When does the finite-range well (1 − √r)/r^(3/2) first bind in the s wave? Pointwise and averaged bounds

Take H = −∇² − g v(r) (ħ = 1, mass ½) in the continuum in three dimensions, with v(r) = (1 − √r)/r^(3/2) for r < 1 and v = 0 beyond. Bound states with ℓ = 0 appear at g = g₁, g₂, …. Write the radial function at zero energy as f, and bound g₁ by iterating from f₀ = 1. Compare the start 1 − r²/3, and the case of ℓ = 1.

Bounds are rounded outwards (lower ones down, upper ones up), and Temple's parameter ρ is rounded down. Errors and gaps come from the printed numbers.

Let h = Gf be the bounded solution of −h″ − 2h′/r = v f on r ≤ 1 with h′(1) = −h(1), which joins on to the radial function 1/r outside. G has a positive kernel and eigenvalues 1/gⱼ, so g₁ lies between the extremes of f/Gf for any positive f (Collatz–Wielandt). Put fₙ₊₁ = Gfₙ.

v f₀ = 1/r^(3/2) − 1/r
f₁ = 1 − 4√r/3 + r/2
f₀/f₁ has its minimum 1/1 = 1 at r = 0, and has its maximum 1/(1/6) = 6 at r = 1.
v f₁ = 1/r^(3/2) − 7/(3r) + 11/(6√r) − 1/2
f₂ = 23/36 − 4√r/3 + 7r/6 − 22r^(3/2)/45 + r²/12
f₁/f₂ has its minimum 1/(23/36) = 36/23 ≈ 1.5652 at r = 0, and has its maximum (1/6)/(1/15) = 5/2 = 2.5 at r = 1.
v f₂ = 23/(36r^(3/2)) − 71/(36r) + 5/(2√r) − 149/90 + 103√r/180 − r/12
f₃ = 311/900 − 23√r/27 + 71r/72 − 2r^(3/2)/3 + 149r²/540 − 103r^(5/2)/1575 + r³/144
f₂/f₃ has its minimum (23/36)/(311/900) = 575/311 ≈ 1.8489 at r = 0, and has its maximum (1/15)/(463/15120) = 1008/463 ≈ 2.1771 at r = 1. Then f₄ is found in the same way, but not written out.

G is symmetric, so aᵢ₊ⱼ = ∫₀¹ r² v fᵢ fⱼ dr depends only on i + j, and each aₖ/aₖ₊₁ is a Rayleigh quotient above g₁.
a₀ = 2/3 − 1/2 = 1/6 ≈ 0.1666667
a₁ = 2/3 − 7/6 + 11/15 − 1/6 = 1/15 ≈ 0.06666667, a₀/a₁ = 5/2 = 2.5
a₂ = 23/54 − 71/72 + 1 − 149/270 + 103/630 − 1/48 = 463/15120 ≈ 0.03062169, a₁/a₂ = 1008/463 ≈ 2.177106
a₃ = 331/22680 ≈ 0.01459436, a₂/a₃ = 1389/662 ≈ 2.098187
a₄ = 1579861/224532000 ≈ 0.007036240, a₃/a₄ = 3276900/1579861 ≈ 2.074170

Temple's inequality needs a number ρ ≤ g₂. Here Tr G = ∫₀¹ r v dr = 1, so g₁ ≤ a₁/a₂ ≤ 2.178 gives g₂ ≥ 1/(1 − 1/2.178) ≥ 1.84, which is no use, being below g₁. Likewise Tr G² = 5/18 ≈ 0.27778 gives g₂ ≥ 3.86. With ρ = 3.86, g₁ ≥ (ρaₖ₊₁ − aₖ)/(ρaₖ₊₂ − aₖ₊₁) if the numerator is positive, and k = 0 gives about 0.0906667/0.0515331. The row for fₙ gives the extremes of fₙ₋₁/fₙ, and then Temple's lower and Rayleigh's upper bound from the unrounded moments up to a₂ₙ, each pair with its relative gap.

iterate | least ratio | greatest | gap/g₁ | Temple | Rayleigh | gap/g₁
f₁ | 1.00 | 6.00 | 242% | 1.75 | 2.18 | 21%
f₂ | 1.56 | 2.50 | 46% | 2.046 | 2.075 | 1.4%
f₃ | 1.84 | 2.18 | 16% | 2.0603 | 2.0636 | 0.16%
f₄ | 1.976 | 2.099 | 6.0% | 2.06184 | 2.06223 | 0.019%

A validated node count gives 2.062040 < g₁ < 2.062041, and g₂ ≈ 5.814. Measured from the middle of that interval, the last step divided the least ratio's error by 2.6 and Rayleigh's by 8.2. Knowing g₂ ≥ 5.81 would raise Temple's bound at f₂ to 2.0608, and cut its error from 0.78% to 0.060%.

Starting instead from f₀ = 1 − r²/3:
v f₀ = 1/r^(3/2) − 1/r − √r/3 + r/3
f₁ = 44/45 − 4√r/3 + r/2 + 4r^(5/2)/105 − r³/36
f₀/f₁ has its minimum 1/(44/45) = 45/44 ≈ 1.0227 at r = 0, and has its maximum (2/3)/(13/84) = 56/13 ≈ 4.3077 at r = 1.
v f₁ = 44/(45r^(3/2)) − 104/(45r) + 11/(6√r) − 1/2 + 4r/105 − 83r^(3/2)/1260 + r²/36
f₂ = 4357/7056 − 176√r/135 + 52r/45 − 22r^(3/2)/45 + r²/12 − r³/315 + 83r^(7/2)/19845 − r⁴/720
f₁/f₂ has its minimum (44/45)/(4357/7056) = 34496/21785 ≈ 1.5835 at r = 0, and has its maximum (13/84)/(719/11340) = 1755/719 ≈ 2.4409 at r = 1.
a₀ = 2/3 − 1/2 − 4/21 + 1/6 + 2/99 − 1/54 = 601/4158 ≈ 0.1445406
a₁ = 2224/36855 ≈ 0.06034459, a₀/a₁ = 117195/48928 ≈ 2.395254
a₂ ≈ 0.027966565, a₁/a₂ ≈ 2.157741
So a₁/a₂ gives g₁ ≤ 2.158, an error of 4.7% instead of 5.7%, and f₁/f₂ lies between 1.58 and 2.45, a gap of 42% instead of 46%.

For ℓ = 1, the radial function is r f, −h″ − 4h′/r = v f with h′(1) = −3h(1), and aᵢ₊ⱼ = ∫₀¹ r⁴ v fᵢ fⱼ dr. From f₀ = 1:
v f₀ = 1/r^(3/2) − 1/r
f₁ = 1/3 − 4√r/7 + r/4
f₀/f₁ has its minimum 1/(1/3) = 3 at r = 0, and has its maximum 1/(1/84) = 84 at r = 1.
v f₁ = 1/(3r^(3/2)) − 19/(21r) + 23/(28√r) − 1/4
f₂ = 31/504 − 4√r/21 + 19r/84 − 23r^(3/2)/189 + r²/40
f₁/f₂ has its minimum (1/3)/(31/504) = 168/31 ≈ 5.4194 at r = 0, and has its maximum (1/84)/(1/1890) = 45/2 = 22.5 at r = 1.
a₀ = 2/7 − 1/4 = 1/28 ≈ 0.03571429
a₁ = 2/21 − 19/84 + 23/126 − 1/20 = 1/630 ≈ 0.001587302, a₀/a₁ = 45/2 = 22.5
a₂ = 31/1764 − 127/2016 + 5/54 − 263/3780 + 1109/41580 − 1/240 = 229/2328480 ≈ 0.00009834742, a₁/a₂ = 3696/229 ≈ 16.13974
a₃ = 317/45405360 ≈ 6.981555×10⁻⁶, a₂/a₃ = 8931/634 ≈ 14.08675
a₄ ≈ 5.2926108×10⁻⁷, a₃/a₄ = 15976800/1211177 ≈ 13.19114
Tr G³ = 1/1350 ≈ 0.00074074 and g₁ ≤ a₁/a₂ ≤ 16.14 allow ρ = 12.5. That is too low for Temple's inequality at f₂, so the least value of f₁/f₂ and the quotient a₃/a₄ leave 5.4 ≤ g₁ ≤ 13.2.